The spin population of Ga in GaH₃⁻ from energy bounds alone

GaH₃⁻ has three equal bonds from Ga, spaced evenly about the z axis at the polar angle ∠HGaz, one of them in the yz plane. It has Ga–H = 1.63 Å and ∠HGaz = 72°. Ĥ is the Coulomb Hamiltonian of 7 electrons (28 more are frozen) in 7 orbitals: 7a₁² 5e⁴ 8a₁¹ of Hartree–Fock (ROHF) in aug-cc-pVDZ, and the 3 virtual combinations closest to the STO-3G space. Its rounded integrals define a finite-basis problem, not the continuum one. Energies are in mEh, with totals counted from E(ROHF) = −1924.921 Eh. The spin-averaged Fock levels are 7a₁ −374 (55% on Ga), 5e −203 (64% on H), 8a₁ 103, 9a₁ 629 (52% on Ga) and 6e 651 (65% on Ga). Percentages are uncertified weights of orbitals on sets of like atoms and, below, of vectors in excitations i → a of the ROHF determinant (only the largest are listed).

ψ is the lowest of 404 ²A′ states (in Cs), and A is the spin population of Ga, n↑ − n↓ on that atom for the largest S_z. Operators are projected on these states. Atomic orbitals are the valence STO-3G functions, projected on the active orbitals and Löwdin-orthogonalized. Enclose ⟨A⟩ in ψ from the concavity of the lowest energy of Ĥ + λA, using a sharp floor under the second level and these trial states, found anew at each λ in fixed orbitals: configuration interaction truncated by excitation rank. Bounds are rounded outwards. Widths are taken from the printed bounds; other table entries, intermediate steps and diagnostics use unrounded values.

As exceptions, the worked example's bounds on ⟨A⟩, its δ, each λ* and ratios quoted in the text come from the printed numbers. The Ritz bound U is rounded up, and Temple's L down.

The ROHF value is 0.932. A's spectrum lies between A₋ = −2 and A₊ = 4. With ψ as a trial state, the lowest ²A′ level of Ĥ + λ(A − 0.93) obeys E₀(λ) ≤ E₀(0) + λ(⟨A⟩ − 0.93). So ⟨A⟩ is enclosed by a Ritz bound U ≥ E₀(0) and Temple's L = E − σ²/(β − E) ≤ E₀(±λ), where E and σ are a trial state's mean energy and spread. β is the second level (at λ = 0, 92% 5e → 8a₁) rounded down, and is proved by an untimed Cholesky factorization after lifting the lowest state. λ is in mEh.

CISDT (239 functions) has U = −32.72. At λ = 50, L = −35.160 − 34.414²/(128 + 35.160) ≈ −42.42, so ⟨A⟩ ≥ 0.93 + (−42.42 + 32.72)/50 ≈ 0.73. At λ = −50, L = −37.477 − 35.806²/(206 + 37.477) ≈ −42.75, so ⟨A⟩ ≤ 0.93 + (−32.72 + 42.75)/50 ≈ 1.14.
λ | E | σ | β | L | ⟨A⟩
−200 | −80.82 | 45.0 | 277 | −86.50 | ≤ 1.20
−100 | −47.89 | 38.1 | 237 | −53.00 | ≤ 1.14
−50 | −37.48 | 35.8 | 206 | −42.75 | ≤ 1.14
−20 | −33.85 | 34.9 | 185 | −39.42 | ≤ 1.27
−10 | −33.15 | 34.7 | 177 | −38.88 | ≤ 1.55
0 | −32.73 | 34.5 | 170 | −38.60 | –
10 | −32.59 | 34.4 | 162 | −38.67 | ≥ 0.33
20 | −32.75 | 34.3 | 153 | −39.09 | ≥ 0.61
50 | −35.16 | 34.4 | 128 | −42.42 | ≥ 0.73
100 | −46.17 | 35.8 | 81 | −56.23 | ≥ 0.69
200 | −95.76 | 43.0 | −22 | −120.78 | ≥ 0.48

Summed over excited states, the uncertified curvature −E₀″(0) is χ = 2×0.435²/349 (79% 7a₁ → 8a₁) + 2×0.453²/393 (66% 8a₁ → 9a₁) + 2×0.424²/509 (63% 5e → 6e) + … ≈ 0.00289. If the uncertainty δ = U − L(0) = 5.88 and χ stayed constant, ±λ would give a width of 2δ/λ + χλ, which is least, 0.37, at λ* = √(11.76/0.00289) ≈ 64. Of the actual 0.41, rounding aside, about 58% comes from the errors of L, 37% from curvature and the rest from the error of U.

For each trial space, trying round λ in a range set by λ*, the excitation gap and A's spread, and with the width in units of 0.0269, the distance from ROHF's 0.9319 to the uncertified true 0.9588:
trial | dimension | ms each | δ | λ* | best λ tried | lower | upper | width
ROHF | 1 | <0.1 | 220 | 390 | 100, −200 | A₋ | 2.0 | 150
CIS | 15 | 0.2 | 220 | 390 | 100, −500 | A₋ | 1.7 | 140
CISD | 89 | 0.3 | 7.7 | 73 | 50, −100 | 0.66 | 1.19 | 20
CISDT | 239 | 2 | 5.9 | 64 | ±50 | 0.73 | 1.14 | 15
CISDTQ | 361 | 4 | 0.066 | 6.8 | ±5 | 0.938 | 0.980 | 1.6
CISDTQ5 | 399 | 5 | 0.035 | 4.9 | ±5 | 0.944 | 0.973 | 1.1

From CISDT to CISDTQ5, δ shrinks 170-fold and the width 14-fold. The ROHF value, 0.9319, is first excluded by CISDTQ, and CISDTQ5 proves that correlation in this space raises ⟨A⟩ by 0.012 to 0.042. ⟨A⟩ is positive, as CISD is the first to prove. Of the uncertified shift, 0.0269, changes of spin occupation (chiefly 8a₁ −0.005 and 6e +0.003) supply −0.0019. The other 0.0288 is off-diagonal, A_pq times the spin density matrix, with its largest terms from 5e–6e (4×0.477×0.0108 ≈ 0.021) and 7a₁–9a₁ (2×0.466×0.00672 ≈ 0.0063).

Varying ∠HGaz, with new orbitals, CISDTQ5 gives:
∠HGaz | ROHF value | β − U | δ | λ | lower | upper
55° | 0.928 | 143 | 0.057 | ±5 | 0.918 | 0.958
65° | 0.926 | 183 | 0.038 | ±5 | 0.926 | 0.957
72° | 0.932 | 203 | 0.035 | ±5 | 0.944 | 0.973
85° | 0.982 | 217 | 0.043 | ±5 | 1.026 | 1.057